Stretching zero-point energy of (E)-crotonic acid

Consider the 6 bonds to hydrogen of (E)-crotonic acid (SMILES C/C=C/C(=O)O), with the dihedrals O(terminal)–C–C–C near 0° and O–C–O–H near 0°, leaving out all other motion: 1 is C–H (1.094 Å, a = 1.92 Å⁻¹); 2 is C–H (1.097 Å, a = 1.91 Å⁻¹); 3 and 4 are C–H (1.104 Å, a = 1.94 Å⁻¹); 5 is C–H (1.100 Å, a = 1.93 Å⁻¹); 6 is O–H (0.972 Å, a = 2.32 Å⁻¹). With Δrᵢ a bond's extension and aᵢ its Morse parameter, let xᵢ = aᵢΔrᵢ ∈ ℝ, pᵢ = −i∂/∂xᵢ and yᵢ = 1 − exp(−xᵢ). Wilson's kinetic matrix and B3LYP/def2-SVP force constants, rounded and without couplings under 0.4%, give symmetric matrices g and f. In cm⁻¹, H = p·gp + y·fy, with

p·gp = 66.8p₁² + 66.1p₂² + 68.2(p₃² + p₄²) + 67.5p₅² + 95.7p₆² − 2.9p₃p₄ − 3.3(p₃p₅ + p₄p₅),
y·fy = 38100y₁² + 37800y₂² + 34700(y₃² + y₄²) + 36000y₅² + 37200y₆² + 510y₃y₄.

Bound its lowest eigenvalue E. All claims are about this model, not about experiment.

Bounds, including any figure marked "at least", are rounded outwards (lower ones down, upper ones up); within lower bounds, ε and d·η/2 are rounded up, and the bonds' energies down. The percentages below come from the printed numbers.

Uncoupled, each bond would be a Morse oscillator with energy √(gᵢᵢfᵢᵢ) − gᵢᵢ/4, in all 1578.6307 + 1564.1647 + 2·1521.3063 + 1541.9707 + 1862.8818 = 9590.2605. Since |2gᵢⱼpᵢpⱼ| ≤ ε(gᵢᵢpᵢ² + gⱼⱼpⱼ²) for ε = |gᵢⱼ|/√(gᵢᵢgⱼⱼ), and likewise for f, paying for the cross terms leaves the shares (1, 1, 0.953, 0.953, 0.95, 1) of the gᵢᵢ and (1, 1, 0.992, 0.992, 1, 1) of the fᵢᵢ. So E ≥ 1578.63 + 1564.16 + 2·1479.5 + 1503.34 + 1862.88 = 9468.01, and with one quantum in bond 3 the next level is at least 12329.52.

Completing a square with any vector field F(x) gives p·gp ≥ div F − F·g⁻¹F. Take F = N(y − η) for a matrix N with diagonal d, so that div F = Σdᵢ(1 − yᵢ), and put η = f⁻¹d/2. What remains is a quadratic form, and

E ≥ tr N − d·η/2 whenever f − Nᵀg⁻¹N ⪰ 0.

For N = diag(1595.3, 1580.6, 1508.2, 1508.2, 1520.6, 1886.7) that matrix has the pivots 1.47, 4.29, 1310, 1140, 12.6, 4.21, and E ≥ 9599.6 − 105.74. The choice N = √(gf) makes the matrix vanish. Its trace is half the sum of the harmonic frequencies 3023.7, 3097.8, 3148.0, 3161.4, 3190.7, 3773.6, which before their rounding is at least 9697.6043. It has d = (1595.33, 1580.69, 1538.08, 1538.08, 1558.61, 1886.81) and η = (0.0209, 0.0209, 0.0220, 0.0220, 0.0216, 0.0254), whose unrounded values give d·η/2 ≤ 107.8592.

From above, take the product of exp(−bᵢ(1 − mᵢ)xᵢ + bᵢyᵢ), with b = (23.88, 23.91, 22.56, 22.56, 23.09, 19.72) and means ⟨y⟩ = m = (0.0209, 0.0209, 0.022, 0.022, 0.0217, 0.0254). Its energy is 4741.387 (kinetic) + 4741.181 (variances) + 107.942 (m·fm). Ritz's method multiplies it by polynomials in y. Each distance below is to the best opposite bound, 9589.750949 or 9589.750950, relative to the anharmonic correction 107.8592.

method | bound | distance | time
N diagonal | ≥ 9493.86 | 89% | 30 ms
N on bonds that meet (12 entries) | ≥ 9589.7451 | 0.0054% | 30 ms
N full (36 entries) | ≥ 9589.7451 | 0.0054% | 4 ms
degree 0 (1 function) | ≤ 9590.51 | 0.70% | 40 ms
degree 2 (28 functions) | ≤ 9589.763 | 0.011% | 30 ms
degree 4 (210 functions) | ≤ 9589.750967 | 1.7×10⁻⁵% | 50 ms
degree 6 (924 functions) | ≤ 9589.750950 | 9.3×10⁻⁷% | 70 ms

Temple's inequality, with the variance 0.001154 at degree 6 and the next level's bound 12329.52, gives E ≥ 9589.750949. That beats the full N. So 9589.750949 ≤ E ≤ 9589.750950 for (E)-crotonic acid, and the uncoupled value is too high by at least 0.50.

Forcing some entries of N to zero, and maximizing its trace again, shows what the 5 kinds of pair with the largest |NᵢⱼNⱼᵢ| are worth; the loss is the fall in the lower bound. Couplings are relative to the geometric mean of the diagonal, and the correlation of the y's is the Ritz state's.

pairs | bonds | in g | in f | correlation | loss
(3,5) (4,5) | C–H, C–H | −0.024 | 0 | −0.012 | 52
(3,4) | C–H, C–H | −0.021 | 0.007 | −0.014 | 21
(1,2) | C–H, C–H | 0 | 0 | 0.000 | <0.3
(1,3) (1,4) | C–H, C–H | 0 | 0 | 0.000 | <0.3
(1,5) | C–H, C–H | 0 | 0 | 0.000 | <0.3

For other masses, recalculate the full N, and the Ritz value at degree 6 with b and m adapted to the new g. A deuteron on bond 1 makes g₁₁ = 35.99 and 9173.1076 ≤ E ≤ 9173.1134. A deuteron on bond 2 makes g₂₂ = 35.61 and 9176.8753 ≤ E ≤ 9176.8812. A deuteron on bond 3 makes g₃₃ = 36.75 and 9188.1962 ≤ E ≤ 9188.2030. A deuteron on bond 5 makes g₅₅ = 36.37 and 9182.6727 ≤ E ≤ 9182.6798. A deuteron on bond 6 makes g₆₆ = 50.72 and 9087.7859 ≤ E ≤ 9087.7917. In this model deuterium therefore prefers bond 6 (O–H), by at least 85 cm⁻¹.

Gaps and ratios use the printed bounds unless stated. Intermediate decimals and uncertified values are each rounded from full precision. The final lower bound is from Temple's inequality.